Delsarte–Yudin bounds for 41 particles on the sphere S² with the double-Gaussian potential exp(−r²) − 0.5 exp(−3r²)

N = 41 classical particles lie on the unit sphere in ℝ³, and r is the chord between two. The energy E sums exp(−r²) − 0.5 exp(−3r²) over all 820 pairs, and E₀ is its minimum. Particles may coincide.

Bounds are rounded outwards (lower ones down, upper ones up). Gaps and the slack on the trial come from the printed bounds.

Write exp(−r²) − 0.5 exp(−3r²) as f(t), with t = x·y = 1 − r²/2. The zonal polynomials of S² are P₁ = t, P₂ = (3t² − 1)/2, P₃ = (5t³ − 3t)/2, P₄ = (35t⁴ − 30t² + 3)/8, P₅ = (63t⁵ − 70t³ + 15t)/8, … By the addition theorem, each structure factor S_k = 1 + (2/41) Σ_pairs P_k(t) is a sum of squares. For h = Σ c_k P_k,
E = 840.5 c₀ − 20.5 h(1) + Σ_pairs (f − h) + 20.5 Σ_(k≥1) c_k S_k,
so E₀ ≥ 840.5 c₀ − 20.5 h(1) if h ≤ f and c₁, c₂, … ≥ 0. Numerically f = 0.204 + 0.291 P₁ + 0.117 P₂ − 0.0115 P₃ − 0.0422 P₄ − 0.0313 P₅ − 0.0162 P₆ + … The negative P₃ term rules out h = f.

Linear programs find h, and interval arithmetic proves h ≤ f. The dual optimum (uncertified) gives a particle w partners at each contact point t, and its first negative S_k shows the least degree worth trying next.
degree | t (w) with w ≥ 0.01 | f(t) | lower bound | next S_k ≤ −0.002 (k ≤ 30) | seconds
1 | −0.025 (40) | 0.128 | 104.6 | S₂ = −19 | 0.04
2 | −1 (5.1), −0.112 (27.7), 1 (7.2) | 0.018, 0.108, 0.5 | 136.844 | S₅ = −2.4 | 0.03
5 | −0.97 (5.6), −0.096 (27.3), 1 (7.1) | 0.019, 0.111, 0.5 | 137.010 | – | 0.04

The best of 300 descents puts the particles on 6 sites, to within r = 0.02: 5 sites holding 7 and 1 site holding 6. Pairs of sites lie at t = −1 (×1), −0.999 (×2), −0.025 (×4), 0.001 (×4), 0.025 (×4). Its S_k start 0.0023, 0.023, 0.10, 24, 0.059, 5.1. Its verified energy gives 137.010 ≤ E₀ ≤ 137.567. Random positions average 167.08, so the correlation energy (the amount that the upper bound saves) is 29.51. Relative to the correlation energy, the gap is 112% at degree 1, 2.5% at 2 and 1.9% at 5.

A short certificate is exactly
h = 0.17519 + 0.2371 P₁ + 0.0839 P₂ + 0.0038 P₅,
with h ≤ f proved on 10 subintervals. It has h(1) = 0.49999 against f(1) = 0.5, so E₀ ≥ 136.997. Its slack on the trial is 0.570. From unrounded values, the S_k supply 9.8% of that, including S₂ (7.0%). The table shares out the rest, assigning the trial's pairs to the nearest local minimum of f − h.
t | P₁, P₂, P₅ | f | h | pairs | share of slack
−0.971 | −0.971, 0.914, −0.607 | 0.01941 | 0.01936 | 140 | 2.9%
−0.096 | −0.096, −0.486, −0.172 | 0.11100 | 0.11098 | 560 | 87.1%
1 | 1, 1, 1 | 0.50000 | 0.49999 | 120 | 0.2%

The same h gives E₀ ≥ 0.087595N² − 0.249995N for every N.
N | lower | trial's sites × occupancy | upper
39 | 123.482 | 3×7 + 3×6 | 124.091
40 | 130.152 | 4×7 + 2×6 | 130.731
41 | 136.997 | 5×7 + 1×6 | 137.567
42 | 144.017 | 6×7 | 144.541
43 | 151.213 | 1×8 + 5×7 | 151.840

Must particles come close? If all pairs have r ≥ r₀, h ≤ f is only needed there, and degree 30 gives E ≥ 137.055 for r₀ = 0.02, E ≥ 137.289 for r₀ = 0.05 and E ≥ 138.59 for r₀ = 0.1. The last exceeds the upper bound, so every ground state has a pair with r < 0.1.